Binary alloy on the three-layer fcc(100) film, with V₁, V₁′, V₁″, V₂′, ε_A and ε_B

The infinite three-layer fcc(100) film consists of the integer points (x, y, z) with x + y + z even and z = 0, 2 (type A) or 1 (type B), with metric R² = x² + y² + z². Each site has an occupation n = 0 or 1, and H = Σ V nᵢnⱼ, counting each pair once, with couplings labelled by symmetry class. A solute atom also costs ε_A on type A and ε_B on type B. A solute atom has n = 1, and a host atom n = 0.

class | R² | example | pairs per site
1 | 2 | (0,0,0) to (1,0,1), A–B | 8/3
1′ | 2 | (0,0,0) to (1,1,0), A–A | 4/3
1″ | 2 | (1,0,1) to (0,1,1), B–B | 2/3
2′ | 4 | (−1,0,1) to (1,0,1), B–B | 2/3

Bound the least energy per site E₀ at each concentration θ from 0 to 1, for (V₁, V₁′, V₁″, V₂′, ε_A, ε_B) = (6, 4, 1, −4, 0, 2), (8, 8, 3, 3, 0, 1), (3, 2, 2, 1, 0, 2), (12, 12, 11, −6, 0, 5) and (4, 1, 3, 1, 2, 0).

With spatial averages θ = ⟨n⟩ and P = ⟨nᵢnⱼ⟩, the energy per site is E = (8/3)V₁P₁ + (4/3)V₁′P₁′ + (2/3)V₁″P₁″ + (2/3)V₂′P₂′ + (2/3)ε_A θ_A + (1/3)ε_B θ_B. An inequality that holds in every state of a small cluster can be averaged over all the cluster's symmetry images. That makes it a linear constraint on these moments in any configuration, periodic or not. Below, a, b, c, … are the values on a cluster's sites, in order, and brackets give the classes of their pairs. Coexisting domains of two structures attain the chord between their points (θ, E). Kanamori's method proves a chord to be E₀ by writing E minus the chord as a sum of nonnegative terms. Overall θ = (2θ_A + θ_B)/3.

For (6, 4, 1, −4, 0, 2), E = (2/3)θ_B + 16P₁ + (16/3)P₁′ + (2/3)P₁″ − (8/3)P₂′. A search of periodic cells suggests these structures, with moments (θ_A, θ_B, P₁, P₁′, P₁″, P₂′):
I: the pure host; (0, 0, 0, 0, 0, 0); θ = 0, E = 0
II: solute atoms only where 2x + z ≡ 1 mod 4 (6-site cell); (0, 1/2, 0, 0, 0, 1/2); θ = 1/6, E = −1
III: host atoms on type A and solute atoms on type B; (0, 1, 0, 0, 1, 1); θ = 1/3, E = −4/3
IV: solute atoms on type A and host atoms on type B; (1, 0, 0, 1, 0, 0); θ = 2/3, E = 16/3
V: host atoms only where 2x + z ≡ 1 mod 4 (6-site cell); (1, 1/2, 1/2, 1, 0, 1/2); θ = 5/6, E = 37/3
VI: the pure solute; (1, 1, 1, 1, 1, 1); θ = 1, E = 20

On the pair a (−1,0,1), b (1,0,1) [types BB; in class 2′], L₁ = ⟨b(1−a)⟩ = θ_B − P₂′ ≥ 0.
Chord I–II is exact, as E + 6θ = (8/3)L₁ + 4θ_A + 16P₁ + (16/3)P₁′ + (2/3)P₁″ ≥ 0.
On (1,0,1), (0,1,1) [types BB; in class 1″], L₂ = ⟨(1−a)(1−b)⟩ = 1 − 2θ_B + P₁″ ≥ 0.
Chord II–III is exact, as E − (−2θ − 2/3) = (8/3)L₁ + (2/3)L₂ + (4/3)θ_A + 16P₁ + (16/3)P₁′ ≥ 0.
On (0,0,0), (1,0,1) [types AB; in class 1], L₃ = ⟨(1−a)(1−b)⟩ = 1 − θ_A − θ_B + P₁ ≥ 0.
On the equilateral triangle a (0,0,0), b (1,1,0), c (1,0,1) [types AAB; ac, bc in class 1; ab in 1′], the integer N = a+b+c has ⟨N⟩ = 2θ_A + θ_B and ⟨N²⟩ = 2θ_A + θ_B + 4P₁ + 2P₁′, so (N−1)(N−2) ≥ 0 gives L₄ = 1 − 2θ_A − θ_B + 2P₁ + P₁′ ≥ 0.
On (0,0,0), (1,0,1), (0,1,1) [types ABB; ab, ac in 1; bc in 1″], (a+b+c−1)(a+b+c−2) ≥ 0 gives L₅ = 1 − θ_A − 2θ_B + 2P₁ + P₁″ ≥ 0.
Chord III–IV is exact, as E − (20θ − 8) = (8/3)L₁ + 2L₃ + (16/3)L₄ + (2/3)L₅ + 2P₁ ≥ 0.
On (0,0,0), (1,1,0) [types AA; in class 1′], L₆ = ⟨(1−a)(1−b)⟩ = 1 − 2θ_A + P₁′ ≥ 0.
Chord IV–V is exact, as E − (42θ − 68/3) = (8/3)L₁ + 16L₃ + (16/3)L₆ + (4/3)(1 − θ_A) + (2/3)P₁″ ≥ 0.
Chord V–VI is exact, as E − (46θ − 26) = (8/3)L₁ + (2/3)L₂ + 16L₃ + (16/3)L₆ + 4(1 − θ_A) ≥ 0.

The formation energies E − 20θ are −13/3 (II), −8 (III), −8 (IV) and −13/3 (V). A linear program at fixed θ also bounds E₀, starting from the range that the one-site moments leave each term alone (Fréchet's inequalities). At the θ of II, III, IV and V these already give E₀ ≥ −1, −4/3, 16/3 and 37/3, which they attain. The L add nothing there.

For (8, 8, 3, 3, 0, 1), E = (1/3)θ_B + (64/3)P₁ + (32/3)P₁′ + 2P₁″ + 2P₂′. The candidates are:
I: θ = 0, E = 0
VII: solute atoms only at (0,0,0), (0,0,2), with periods (2,0,0), (0,2,0) (6-site cell); (1/2, 0, 0, 0, 0, 0); θ = 1/3, E = 0
IV: θ = 2/3, E = 32/3
VIII: host atoms only at (1,0,1), (1,2,1), (0,3,1), with periods (2,2,0), (2,−2,0) (12-site cell); (1, 1/4, 1/4, 1, 0, 0); θ = 3/4, E = 193/12
IX: host atoms only where x − y ≡ 1 mod 4 (6-site cell); (1, 1/2, 1/2, 1, 1/4, 0); θ = 5/6, E = 22
X: host atoms only at (1,0,1), with periods (2,2,0), (2,−2,0) (12-site cell); (1, 3/4, 3/4, 1, 1/2, 1/2); θ = 11/12, E = 347/12
VI: θ = 1, E = 109/3

Chord I–VII is exact, as E = (1/3)θ_B + (64/3)P₁ + (32/3)P₁′ + 2P₁″ + 2P₂′ ≥ 0.
Chord VII–IV is exact, as E − (32θ − 32/3) = (31/3)L₄ + (1/3)L₆ + (2/3)P₁ + 2P₁″ + 2P₂′ ≥ 0.
Chord IV–VIII is exact, as E − (65θ − 98/3) = (64/3)L₃ + (32/3)L₆ + (2/3)(1 − θ_A) + 2P₁″ + 2P₂′ ≥ 0.
On the square a (0,−1,1), b (−1,0,1), c (1,0,1), d (0,1,1) [types BBBB; ab, ac, bd, cd in 1″; ad, bc in 2′], N = a+b+c+d has ⟨N⟩ = 4θ_B and ⟨N²⟩ = 4θ_B + 8P₁″ + 4P₂′, so (N−1)(N−2) ≥ 0 gives L₇ = 1 − 4θ_B + 4P₁″ + 2P₂′ ≥ 0.
Chord VIII–IX is exact, as E − (71θ − 223/6) = (64/3)L₃ + (32/3)L₆ + (1/2)L₇ + (14/3)(1 − θ_A) + P₂′ ≥ 0.
On the sites of L₁, L₈ = ⟨(1−a)(1−b)⟩ = 1 − 2θ_B + P₂′ ≥ 0.
On the sites of L₇, N = a+b+c+d has ⟨N⟩ = 4θ_B and ⟨N²⟩ = 4θ_B + 8P₁″ + 4P₂′, so (N−2)(N−3) ≥ 0 gives L₉ = 3 − 8θ_B + 4P₁″ + 2P₂′ ≥ 0.
Chord IX–X is exact, as E − (83θ − 283/6) = (64/3)L₃ + (32/3)L₆ + L₈ + (1/2)L₉ + (38/3)(1 − θ_A) ≥ 0.
Chord X–VI is exact, as E − (89θ − 158/3) = 2L₂ + (64/3)L₃ + (32/3)L₆ + 2L₈ + (50/3)(1 − θ_A) ≥ 0.
The formation energies E − (109/3)θ are −109/9 (VII), −122/9 (IV), −67/6 (VIII), −149/18 (IX) and −79/18 (X).

For (3, 2, 2, 1, 0, 2), E = (2/3)θ_B + 8P₁ + (8/3)P₁′ + (4/3)P₁″ + (2/3)P₂′. The candidates are:
I: θ = 0, E = 0
VII: θ = 1/3, E = 0
IV: θ = 2/3, E = 8/3
VIII: θ = 3/4, E = 29/6
V: θ = 5/6, E = 22/3
X: θ = 11/12, E = 61/6
VI: θ = 1, E = 40/3

Chord I–VII is exact, as E = (2/3)θ_B + 8P₁ + (8/3)P₁′ + (4/3)P₁″ + (2/3)P₂′ ≥ 0.
Chord VII–IV is exact, as E − (8θ − 8/3) = 2L₄ + (2/3)L₆ + 4P₁ + (4/3)P₁″ + (2/3)P₂′ ≥ 0.
Chord IV–VIII is exact, as E − (26θ − 44/3) = 8L₃ + (8/3)L₆ + 4(1 − θ_A) + (4/3)P₁″ + (2/3)P₂′ ≥ 0.
Chord VIII–V is exact, as E − (30θ − 53/3) = 8L₃ + (8/3)L₆ + (1/3)L₇ + (20/3)(1 − θ_A) ≥ 0.
Chord V–X is exact, as E − (34θ − 21) = 8L₃ + (8/3)L₆ + (1/3)L₉ + (28/3)(1 − θ_A) ≥ 0.
Chord X–VI is exact, as E − (38θ − 74/3) = (4/3)L₂ + 8L₃ + (8/3)L₆ + (2/3)L₈ + 12(1 − θ_A) ≥ 0.
The formation energies E − (40/3)θ are −40/9 (VII), −56/9 (IV), −31/6 (VIII), −34/9 (V) and −37/18 (X).

For (12, 12, 11, −6, 0, 5), E = (5/3)θ_B + 32P₁ + 16P₁′ + (22/3)P₁″ − 4P₂′. The candidates are:
I: θ = 0, E = 0
II: θ = 1/6, E = −7/6
VII: θ = 1/3, E = 0
XI: solute atoms only where 2x + z ≡ 0, 1 mod 4 (6-site cell); (1/2, 1/2, 1/4, 0, 0, 1/2); θ = 1/2, E = 41/6
IV: θ = 2/3, E = 16
V: θ = 5/6, E = 185/6
VI: θ = 1, E = 53

Chord I–II is exact, as E + 7θ = 4L₁ + (14/3)θ_A + 32P₁ + 16P₁′ + (22/3)P₁″ ≥ 0.
On the regular tetrahedron a (0,0,0), b (1,1,0), c (1,0,1), d (0,1,1) [types AABB; ac, ad, bc, bd in 1; ab in 1′; cd in 1″], N = a+b+c+d has ⟨N⟩ = 2θ_A + 2θ_B and ⟨N²⟩ = 2θ_A + 2θ_B + 8P₁ + 2P₁′ + 2P₁″, so (N−1)(N−2) ≥ 0 gives L₁₀ = 1 − 2θ_A − 2θ_B + 4P₁ + P₁′ + P₁″ ≥ 0.
Chord II–VII is exact, as E − (7θ − 7/3) = 4L₁ + (7/3)L₁₀ + (68/3)P₁ + (41/3)P₁′ + 5P₁″ ≥ 0.
Chord VII–XI is exact, as E − (41θ − 41/3) = 4L₁ + (4/3)L₄ + 5L₆ + (22/3)L₁₀ + (7/3)P₁′ ≥ 0.
Chord XI–IV is exact, as E − (55θ − 62/3) = 4L₁ + 6L₄ + (14/3)L₅ + (22/3)L₆ + (8/3)L₁₀ ≥ 0.
Chord IV–V is exact, as E − (89θ − 130/3) = 4L₁ + (68/3)L₃ + (14/3)L₅ + 16L₆ + (8/3)P₁″ ≥ 0.
Chord V–VI is exact, as E − (133θ − 80) = 4L₁ + (22/3)L₂ + 32L₃ + 16L₆ + (74/3)(1 − θ_A) ≥ 0.
The formation energies E − 53θ are −10 (II), −53/3 (VII), −59/3 (XI), −58/3 (IV) and −40/3 (V). At θ = 2/3 the linear program's bound, with Fréchet's inequalities always kept, drops from 16 to 89/6 without L₅. No other single L matters there.

For (4, 1, 3, 1, 2, 0), E = (4/3)θ_A + (32/3)P₁ + (4/3)P₁′ + 2P₁″ + (2/3)P₂′. The candidates are:
I: θ = 0, E = 0
XII: solute atoms only at (1,0,1), with periods (2,2,0), (2,−2,0) (12-site cell); (0, 1/4, 0, 0, 0, 0); θ = 1/12, E = 0
XIII: solute atoms only where 2x + y ≡ 0 mod 5 (15-site cell); (1/5, 1/5, 0, 0, 0, 0); θ = 1/5, E = 4/15
VII: θ = 1/3, E = 2/3
IV: θ = 2/3, E = 8/3
VIII: θ = 3/4, E = 16/3
V: θ = 5/6, E = 25/3
X: θ = 11/12, E = 12
VI: θ = 1, E = 16

Chord I–XII is exact, as E = (4/3)θ_A + (32/3)P₁ + (4/3)P₁′ + 2P₁″ + (2/3)P₂′ ≥ 0.
On a (0,0,0), b (0,−1,1), c (−1,0,1), d (1,0,1), e (0,1,1) [types ABBBB; ab, ac, ad, ae in 1; bc, bd, ce, de in 1″; be, cd in 2′], N = a+b+c+d+e has ⟨N⟩ = θ_A + 4θ_B and ⟨N²⟩ = θ_A + 4θ_B + 8P₁ + 8P₁″ + 4P₂′, so (N−1)(N−2) ≥ 0 gives L₁₁ = 1 − θ_A − 4θ_B + 4P₁ + 4P₁″ + 2P₂′ ≥ 0.
Chord XII–XIII is exact, as E − ((16/7)θ − 4/21) = (4/21)L₁₁ + (208/21)P₁ + (4/3)P₁′ + (26/21)P₁″ + (2/7)P₂′ ≥ 0.
On a (1,−1,0), b (0,0,0), c (2,0,0), d (1,1,0), e (0,−1,1), f (1,0,1), g (0,1,1) [types AAAABBB], add these lines, whose means follow the arrows:
  c − (a + b + d) → −2θ_A
  −(e + f + g) → −3θ_B
  2(be + bg) + ae + af + bf + df + dg → 9P₁
  ab + bd → 2P₁′
  ef + fg → 2P₁″
  2eg → 2P₂′
  ad − bc → 0, in a further class 2, with R² = 4
  ag + de − (ce + cg) → 0, in a further class 3, with R² = 6
Over 2⁷ states the least sum is −1, so L₁₂ = 1 − 2θ_A − 3θ_B + 9P₁ + 2P₁′ + 2P₁″ + 2P₂′ ≥ 0.
Chord XIII–VII is exact, as E − (3θ − 1/3) = (1/3)L₁₂ + (23/3)P₁ + (2/3)P₁′ + (4/3)P₁″ ≥ 0.
Chord VII–IV is exact, as E − (6θ − 4/3) = (1/3)L₆ + L₁₀ + (20/3)P₁ + P₁″ + (2/3)P₂′ ≥ 0.
Chord IV–VIII is exact, as E − (32θ − 56/3) = (32/3)L₃ + (4/3)L₆ + (20/3)(1 − θ_A) + 2P₁″ + (2/3)P₂′ ≥ 0.
Chord VIII–V is exact, as E − (36θ − 65/3) = (32/3)L₃ + (4/3)L₆ + (1/3)L₇ + (28/3)(1 − θ_A) + (2/3)P₁″ ≥ 0.
Chord V–X is exact, as E − (44θ − 85/3) = (2/3)L₂ + (32/3)L₃ + (4/3)L₆ + (1/3)L₉ + (44/3)(1 − θ_A) ≥ 0.
Chord X–VI is exact, as E − (48θ − 32) = 2L₂ + (32/3)L₃ + (4/3)L₆ + (2/3)L₈ + (52/3)(1 − θ_A) ≥ 0.
The formation energies E − 16θ are −4/3 (XII), −44/15 (XIII), −14/3 (VII), −8 (IV), −20/3 (VIII), −5 (V) and −8/3 (X).

The searches whose results were kept took 0.9 s.